Weighted clusters for the transverse-field Ising ferromagnet on the centred pyrochlore lattice, J = (−1, −0.4), h = 2.5

Spins 1/2 with Pauli matrices X, Y, Z sit on the infinite centred pyrochlore lattice (an extra site inside every tetrahedron). Its 3D cell has six sites (A1 to A4, B1, B2), and A2(0,1,0) is A2 shifted by (0,1,0) cells. Each cell's 20 bonds form two symmetry classes:
class 1, J₁ = −1: A1–A2, A1–A2(0,1,0), A1–A3, A1–A3(1,0,0), A1–A4, A1–A4(0,0,−1), A2–A3, A2–A3(1,−1,0), A2–A4, A2–A4(0,−1,−1), A3–A4, A3–A4(−1,0,−1) (making a connected net)
class 2, J₂ = −0.4: A1–B1, A1–B2, A2–B1(0,−1,0), A2–B2, A3–B1(−1,0,0), A3–B2, A4–B1(0,0,1), A4–B2 (spokes, making a connected net)
H = Σ J ZᵢZⱼ − h Σ Xᵢ counts each bond once, with h = 2.5. Bound the ground-state energy per site, e.

Bounds are rounded outwards (lower ones down, upper ones up). Gaps and percentages come from the printed numbers.

Let z₁, z₂ be the means of ⟨ZZ⟩ over each class and x(A), x(B) those of ⟨X⟩ over each letter's sites. Then e = −2z₁ − (8/15)z₂ − (5/3)x(A) − (5/6)x(B). A site's X term anticommutes with its half of its bonds, of norm 3.4 at an A site and 0.8 at a B site. Their squares add, so e ≥ −(2/3)√(2.5² + 3.4²) − (1/3)√(2.5² + 0.8²) ≥ −3.6885.

Any state bounds e from above. These repeat a unit along the given cell vectors, perhaps with commuting or disjoint gates on top, so that interval arithmetic can evaluate them on the infinite lattice.
optimized unit | repeated by | e ≤
six unentangled spins | (1,0,0) (0,1,0) (0,0,1) | −3.3130
six spins with 20 commuting gates exp(−iθSᶻSᶻ), one a bond, in local axes | (1,0,0) (0,1,0) (0,0,1) | −3.3167
one 16-site and two 1-site clusters | (1,0,0) (1,−1,1) (0,1,2) | −3.3152
one 12-site cluster joined by two 4-site gates | (1,0,0) (0,1,2) (0,1,0) | −3.3164

For Anderson's cluster bound, spread one cell's total couplings, −12 for z₁, −3.2 for z₂, −10 for x(A) and −5 for x(B), over the matching terms in a cluster, to make an operator W. Averaged over its symmetry copies, ⟨W⟩ = 6e in the ground state, so e ≥ λ/6 for its lowest eigenvalue λ. The weights can be tuned, and other terms added with weights that cancel over equivalent places, since neither changes that average. These are six of 49 clusters tried with tuned weights, each the best trade-off of bound and simplicity in its size range, except IV, picked as a weaker contrast:
I, B1 with its four neighbours: B1, A1, A2(0,1,0), A3(1,0,0), A4(0,0,−1)
II, a triangle with four of its ten neighbours: A1, A2, B2, A3, A4, A1(0,−1,0), A2(0,1,0)
III, A1 with its eight neighbours: A1, B1, B2, A2, A3, A4, A2(0,1,0), A3(1,0,0), A4(0,0,−1)
IV, B1 with its four neighbours and four further sites: B1, A1, A2(0,1,0), A3(1,0,0), A4(0,0,−1), B2, B2(1,0,0), B2(0,1,0), B2(0,0,−1)
V, a tetrahedron with seven of its 13 neighbours: A1, A2, A4, B2, A3, A1(0,−1,0), A1(0,0,1), A2(0,1,0), A4(0,0,−1), A2(0,1,1), A4(0,−1,−1)
VI, a tetrahedron with seven of its 13 neighbours and one further site: A1, A2, A4, B2, A3, B1(−1,0,0), A1(0,−1,0), A1(0,0,1), A2(0,1,0), A4(0,0,−1), A2(0,1,1), A4(0,−1,−1)

The table has certified lower bounds on e, with the number of free weights in brackets. The gap is from a row's best bound to the best trial state's energy, relative to that energy's magnitude, 3.3167.
cluster | sites | bonds by class | equal weights | tuned weights | added pair terms | added three-site terms | gap | seconds
I | 5 | 6+4 | −3.3604 | none free | none free | none free | 1.3% | <0.1
II | 7 | 8+4 | −3.4260 | −3.3290 (6) | −3.3275 (14) | −3.3274 (37) | 0.32% | 0.5
III | 9 | 12+8 | −3.3437 | −3.3219 (3) | −3.3209 (7) | −3.3209 (19) | 0.13% | 0.4
IV | 9 | 6+8 | −3.3825 | −3.3456 (2) | −3.3450 (4) | −3.3450 (6) | 0.85% | 0.3
V | 11 | 15+4 | −3.3890 | −3.3204 (6) | −3.3185 (17) | −3.3183 (78) | 0.048% | 26
VI | 12 | 15+5 | −3.4236 | −3.3202 (8) | −3.3184 (24) | not run | 0.051% | 10
On V, tuned weights close 95% of the gap from −3.3890, added pair terms 2.6% and added three-site terms 0.28%. The 7 sites of II beat the 9 of IV by 0.0176.

Number the sites of III from 1 to 9. Each row's terms share its weight evenly.
for | terms | equal weight | mean in a ground state of that W | tuned weight
z₁ | 1–4, 1–5, 1–6, 1–7, 1–8, 1–9 | −6 | 0.848 | −11.2
z₁ | 4–5, 4–6, 5–6, 7–8, 7–9, 8–9 | −6 | 0.793 | −0.8
z₂ | 1–2, 1–3 | −0.8 | 0.477 | −1.8
z₂ | 2–7, 2–8, 2–9, 3–4, 3–5, 3–6 | −2.4 | 0.451 | −1.4
x(A) | 1 | −10/7 | 0.277 | −4.8
x(A) | 4, 5, 6, 7, 8, 9 | −60/7 | 0.469 | −5.2
x(B) | 2, 3 | −5 | 0.868 | −5
Equal weights let x(A) be 0.277 on site 1 but 0.469 on the equivalent site 4. Tuning gives these two terms the weights −4.8 and −0.87, and both means become 0.411 in a mixture of the tuned W's lowest states. With these rounded weights, interval Cholesky factorization proves W ≥ −19.9311, so e ≥ −3.3219.

The best lower bound is the table's entry for V with added three-site terms, whose certificate isn't printed. So −3.3183 ≤ e ≤ −3.3167. Quantum Monte Carlo on 1296 sites at temperature 1/10 gives an uncertified −3.3160 ± 0.0008, which is 0.0007 above the upper bound, but within its error of it.

Retuning cluster V, without added terms, at other values of h gives these bounds, beside its uncertified means:
h | e ≥ | z₁ | z₂ | x(A) | x(B)
1 | −2.6791 | 0.98 | 0.84 | 0.15 | 0.54
1.5 | −2.8460 | 0.95 | 0.70 | 0.23 | 0.69
2 | −3.0619 | 0.90 | 0.58 | 0.32 | 0.80
3 | −3.6195 | 0.75 | 0.37 | 0.51 | 0.91
3.5 | −3.9609 | 0.63 | 0.29 | 0.62 | 0.94
4.5 | −4.7697 | 0.37 | 0.16 | 0.83 | 0.98
Used as a trial state at another h, the original ground state has energy e + (−(2/3)x(A) − (1/3)x(B))(h − 2.5), which can't be below that row's bound. Since e ≤ −3.3167, h = 3 gives (2/3)x(A) + (1/3)x(B) ≤ (−3.6195 + 3.3167)/(−0.5) ≤ 0.606 and h = 2 gives (2/3)x(A) + (1/3)x(B) ≥ (−3.0619 + 3.3167)/0.5 ≥ 0.509.